Closed-form bounds for [5]helicene in the Hubbard model

The molecule is C₂₂H₁₄, with the SMILES c1ccc2c(c1)ccc1ccc3ccc4ccccc4c3c12. Its 22 carbons, numbered in that order, have one π orbital each, and the 26 bonds are 1–2–3–4–5–6, 7–8–…–22, 1–6, 4–22, 5–7, 9–22, 12–21 and 15–20. The Hamiltonian is H = −t Σ hᵢⱼ + U Σ nᵢ↑nᵢ↓, where hᵢⱼ = Σσ (c†ᵢσ cⱼσ + h.c.) hops along a bond. Here t = 1 and U = 8, so energies are in units of t.

We bracket E₀, the lowest energy of this finite lattice model with 22 π electrons, from the bond graph and its spectrum. Working figures are rounded, while bounds come from interval arithmetic.

Bounds are rounded outwards (lower ones down, upper ones up), and working figures to the nearest. Gaps and percentages come from the printed bounds.

The graph is bipartite, with the 11 atoms 1, 3, 5, 8, 10, 12, 14, 16, 18, 20 and 22 on one sublattice and 11 on the other, so by Lieb's theorem the ground state has spin 0. Its adjacency matrix A has no zero eigenvalues, and the eigenvalues are ±x, where y = x² solves y¹¹ − 26y¹⁰ + 287y⁹ − … − 169 = 0. So x = 2.5511, 2.2572, 1.9442, 1.6557, 1.4642, 1.3306, 1.2185, 1.0672, 0.7872, 0.6567 and 0.5354. Dropping the repulsion gives E₀ ≥ −2Σx ≥ −30.937.

At half filling the repulsion equals 4Σ(nᵢ − 1)². Shared equally among each atom's bonds, it leaves 26 dimers, whose lowest states are singlets at w/2 − √(w²/4 + 4), with w the mean of 8/degree over the two ends.

degrees | bonds | w | energy ≥
2 and 2 | 9 | 4 | −0.8285
2 and 3 | 10 | 10/3 | −0.9368
3 and 3 | 7 | 8/3 | −1.0704

These add up to −24.3173. Give each atom all of its repulsion and half of each hop. Its d neighbours act as one orbital with hopping √d/2, so that star's lowest energy is 2 − √(4 + d). With 14 of degree 2 and eight of degree 3, E₀ ≥ −14×0.4495 − 8×0.6458 = −11.4594.

Langer and Mattis's bound splits H − 44 by spin, into two copies of Tσ + 2Σsᵢ(nᵢσ − ½), where Tσ is one spin's hopping and sᵢ = 2nᵢ,−σ − 1 = ±1 is conserved. With s the diagonal matrix of those signs, each is at least −½tr√(A² + 4 − 2(As + sA)). Changing sign on one sublattice reverses only the last term, so by concavity it can be dropped:
E₀ ≥ 44 − tr√(A² + 4) ≈ 44 − 2(3.2416 + 3.0158 + 2.7892 + 2.5964 + 2.4787 + 2.4022 + 2.3420 + 2.2669 + 2.1493 + 2.1051 + 2.0704) = −10.9152, and the certified bound is E₀ ≥ −10.916.

For upper bounds, let the two spins fill the negative levels of −A with opposite staggered potentials ±Δ. At Δ = 3.7, with ω = √(x² + Δ²), each eigenvalue ±x contributes −x²/ω to the hopping energy and Δ/ω to the total staggered moment.

x | eigenvalues | ω | x²/ω | Δ/ω
2.5511 | 2 | 4.4942 | 1.4481 | 0.8233
2.2572 | 2 | 4.3342 | 1.1755 | 0.8537
1.9442 | 2 | 4.1797 | 0.9044 | 0.8852
1.6557 | 2 | 4.0536 | 0.6763 | 0.9128
1.4642 | 2 | 3.9792 | 0.5388 | 0.9298
1.3306 | 2 | 3.9320 | 0.4503 | 0.9410
1.2185 | 2 | 3.8955 | 0.3811 | 0.9498
1.0672 | 2 | 3.8508 | 0.2958 | 0.9608
0.7872 | 2 | 3.7828 | 0.1638 | 0.9781
0.6567 | 2 | 3.7578 | 0.1148 | 0.9846
0.5354 | 2 | 3.7385 | 0.0767 | 0.9897

The hopping energy is −12.4512, and the moment per atom is m = 0.92807. Each atom's double occupancy is (1 − mᵢ²)/4, and uneven moments only lower the total, so this spin-density wave's repulsion is at most 44(1 − m²) ≈ 6.1022, and E₀ ≤ −6.349. A self-consistent unrestricted determinant reaches −6.357, with |n↑ − n↓| = 0.94 (1, 2, 3, 6, 7, 8, 10, 11, 13, 14, 16, 17, 18, 19) and 0.91 (4, 5, 9, 12, 15, 20, 21, 22) on the atoms in brackets.

A product of singlets puts the six-electron ground state on the hexagons {1, 2, 3, 4, 5, 6}, {9, 10, 11, 12, 21, 22} and {15, 16, 17, 18, 19, 20} (at most −2.0481 each) and the two-electron one on 7–8 and 13–14 (4 − √20 = −0.4721 each). The other six bonds average to zero, so E₀ ≤ −7.088.

With the product of singlets, −10.916 ≤ E₀ ≤ −7.088, a gap of 54% of that state's binding energy from separate atoms. Redoing the closed-form constructions at other U, with Δ retuned (to 0, the free determinant, for U ≤ 2), gives:

U | E₀ ≥ | ≤ spin-density wave | ≤ product of singlets | gap to the best of these
0.5 | −28.339 | −28.186 | −25.356 | 0.54%
1 | −26.036 | −25.436 | −22.926 | 2.4%
2 | −22.207 | −19.936 | −18.700 | 11%
4 | −16.819 | −11.943 | −12.662 | 33%
16 | −6.153 | −3.230 | −3.673 | 68%